Finite-size gap criteria for a qutrit chain with a matrix-product ground state

On an infinite chain with the states |0⟩, |1⟩, |2⟩, Ω has amplitudes ⋯A(s₁)A(s₂)⋯, where
A(0) = [[1,1], [−1,3]]
A(1) = [[1,−1], [−1,−1]]
A(2) = [[2,1], [1,0]]
In H = Σhᵢ, each h projects 2 adjacent sites on the kernel of their density matrix in Ω. Bound the bulk gap Δ.

All bounds are rounded outwards (lower ones down, upper ones up). The percentage width comes from the printed bounds.

The entries of A(s₁)A(s₂) give the 2-site states that occur in Ω:
(1,1): 3|02⟩ + 2|10⟩ + 2|11⟩ + |12⟩ + |20⟩ + |21⟩ + 5|22⟩
(1,2): 4|00⟩ − 2|01⟩ + |02⟩ − 2|10⟩ + |12⟩ + 5|20⟩ − 3|21⟩ + 2|22⟩
(2,1): −4|00⟩ − 4|01⟩ + |02⟩ − 3|12⟩ + |20⟩ + |21⟩ + 2|22⟩
(2,2): 8|00⟩ − 2|01⟩ − |02⟩ − 4|10⟩ + 2|11⟩ − |12⟩ + |20⟩ − |21⟩ + |22⟩
They span 4 of 9 dimensions. Products of length 2 span all 2×2 matrices and 3 sites have exactly 4 zero-energy states. So on any longer stretch those differ only by their end indices, and Ω is the infinite chain's only one. The range of h is the orthogonal complement, spanned by these vectors:
|00⟩ − |01⟩ + |02⟩ + |10⟩ − 2|11⟩ − |20⟩
|00⟩ − |02⟩ + 2|10⟩ − |11⟩ − |12⟩ + |20⟩ + |21⟩
|01⟩ + |10⟩ + |11⟩ − 2|12⟩ − 2|21⟩
|01⟩ + 3|02⟩ − |10⟩ + |11⟩ − |12⟩ + |20⟩ + |21⟩ − 2|22⟩
2|01⟩ − 2|10⟩ − 3|11⟩ − |12⟩ + |21⟩ + 2|22⟩

H² is H plus anticommutators, and only those of overlapping terms can be negative. Projectors obey {h₁,h₂} ≥ −c(h₁ + h₂), where c² is the largest eigenvalue x < 1 of h₁h₂. Its distinct blocks with such an x above 0:
On the 27 states connected to |000⟩ h₁ and h₂ have ranks 15 and 15; x = 0.5928
So c ≤ 0.77: H² ≥ (1 − 2c)H has coefficient −0.54 and fails.

Finite-size criteria. Let εₘ be the least nonzero level of m consecutive terms. Here ε₅ ≥ 0.1617, so for weights wⱼ the translates of (Σwⱼhⱼ)² sum to at least ε₅(Σwⱼ)²H/5, by Cauchy–Schwarz. That sum counts the products of terms n apart with weight qₙ = Σwⱼwⱼ₊ₙ. Compared with q₁H², it lacks only products of commuting terms, which are ≥ 0, and h² = h bounds its excess.
Knabe's flat weights: w = (1, 1, 1, 1, 1), q = (5, 4, 3, 2, 1), so 4H² + H ≥ (5²/5)·0.1617H, which is empty unless ε₅ > 1/5.
Gosset and Mozgunov's j(m + 1 − j): w = (5, 8, 9, 8, 5), q = (259, 224, 154, 80, 25), so 224H² + 35H ≥ (35²/5)·0.1617H, and Δ ≥ 0.0206.

The transfer map E(X) = ΣA(s)XA(s)ᵀ is [[6,2,2,3], [0,2,1,4], [0,1,2,4], [3,−2,−2,10]] on X₁₁,X₁₂,X₂₁,X₂₂. From (x − 1)(x − 11)(x² − 8x + 27) = 0 its top eigenvalue is λ = 11, with left eigenvector L = [[6,−1], [−1,10]] and right R = [[2,1], [1,2]]. The next in modulus is 5.20e^(±0.22πi), so the correlation length is 1.33.

One site has density matrix [[82,−25,27], [−25,36,−8], [27,−8,47]]/165. A single mode Σₓe^(ikx)(Oₓ − ⟨O⟩)Ω is orthogonal to Ω, so Δ is at most its energy f/S, where f and S are the Fourier sums over all x of ⟨O₀†HOₓ⟩ and of the connected Cₓ = ⟨O₀†Oₓ⟩. Cₓ and S come from unrounded values:
O | ⟨O⟩ | C₀, C₁, C₂ | f | k | S | Δ ≤
|0⟩⟨0| | 82/165 | 0.250, 0.0439, 0.00466 | 0.2689 − 0.04223 cos k | 0 | 0.3171 | 0.715
|0⟩⟨1| | −5/33 | 0.195, 373/5445, 0.0142 | 0.1551 + 0.02926 cos k | 0 | 0.3339 | 0.553
|0⟩⟨2| | 9/55 | 0.258, 217/9075, −0.00113 | 0.313 − 0.00672 cos k | π/3 | 0.303 | 1.03
|1⟩⟨0| | −5/33 | 0.474, 373/5445, 0.0142 | 0.654 + 0.0389 cos k | 0 | 0.613 | 1.14
|1⟩⟨1| | 12/55 | 516/3025, −4/275, −0.00613 | 0.2434 − 0.07145 cos k | π/3 | 0.1656 | 1.26
|1⟩⟨2| | −8/165 | 0.282, −0.0200, 0.00156 | 0.343 − 0.0672 cos k | 0 | 0.241 | 1.15
|2⟩⟨0| | 9/55 | 0.470, 217/9075, −0.00113 | 0.501 + 0.0219 cos k | π/3 | 0.515 | 0.995
|2⟩⟨1| | −8/165 | 0.216, −0.0200, 0.00156 | 0.2226 − 0.08356 cos k | 0 | 0.1739 | 0.800
|2⟩⟨2| | 47/165 | 0.204, 0.0682, 0.0205 | 0.1737 + 0.03267 cos k | 0 | 0.3613 | 0.572
Optimizing a plane wave of one tensor B that replaces the A's on 1, 2, 3, 4, 5 sites (8, 24, 72, 216, 648 parameters, 2 s) gives Δ ≤ 0.185, 0.179, 0.177, 0.177, 0.177 at k = 5π/24, 11π/48, 11π/48, 11π/48, 11π/48.

The lower bounds from each length follow, except Knabe's, which is never positive. A semidefinite program also finds a γ for which H² − γH splits into positive m-term pieces and positive distant products, so Δ ≥ γ.
m | largest matrix | εₘ ≥ | Gosset–Mozgunov | unknowns in the program | γ | seconds
2 | 27 | 0.2300 | none | 15 | fails (≈ −0.16) | 0.01
3 | 81 | 0.1732 | none | 276 | 0.116 | 0.1
4 | 243 | 0.1592 | none | 3003 | 0.158 | 7
5 | 729 | 0.1617 | 0.0206 | – | not run | 0.4

So 0.158 ≤ Δ ≤ 0.177, a width of 11% of the upper bound.

Multiplying A(2) by t and rebuilding h gives these brackets, from γ on 3 terms and B on 4 sites:
t | correlation length | Δ
1/3 | 1.09 | 0.0372 to 0.0552
1/2 | 1.20 | 0.0532 to 0.0903
1 | 1.33 | 0.116 to 0.177
2 | 0.619 | 0.217 to 0.274
3 | 0.520 | 0.212 to 0.338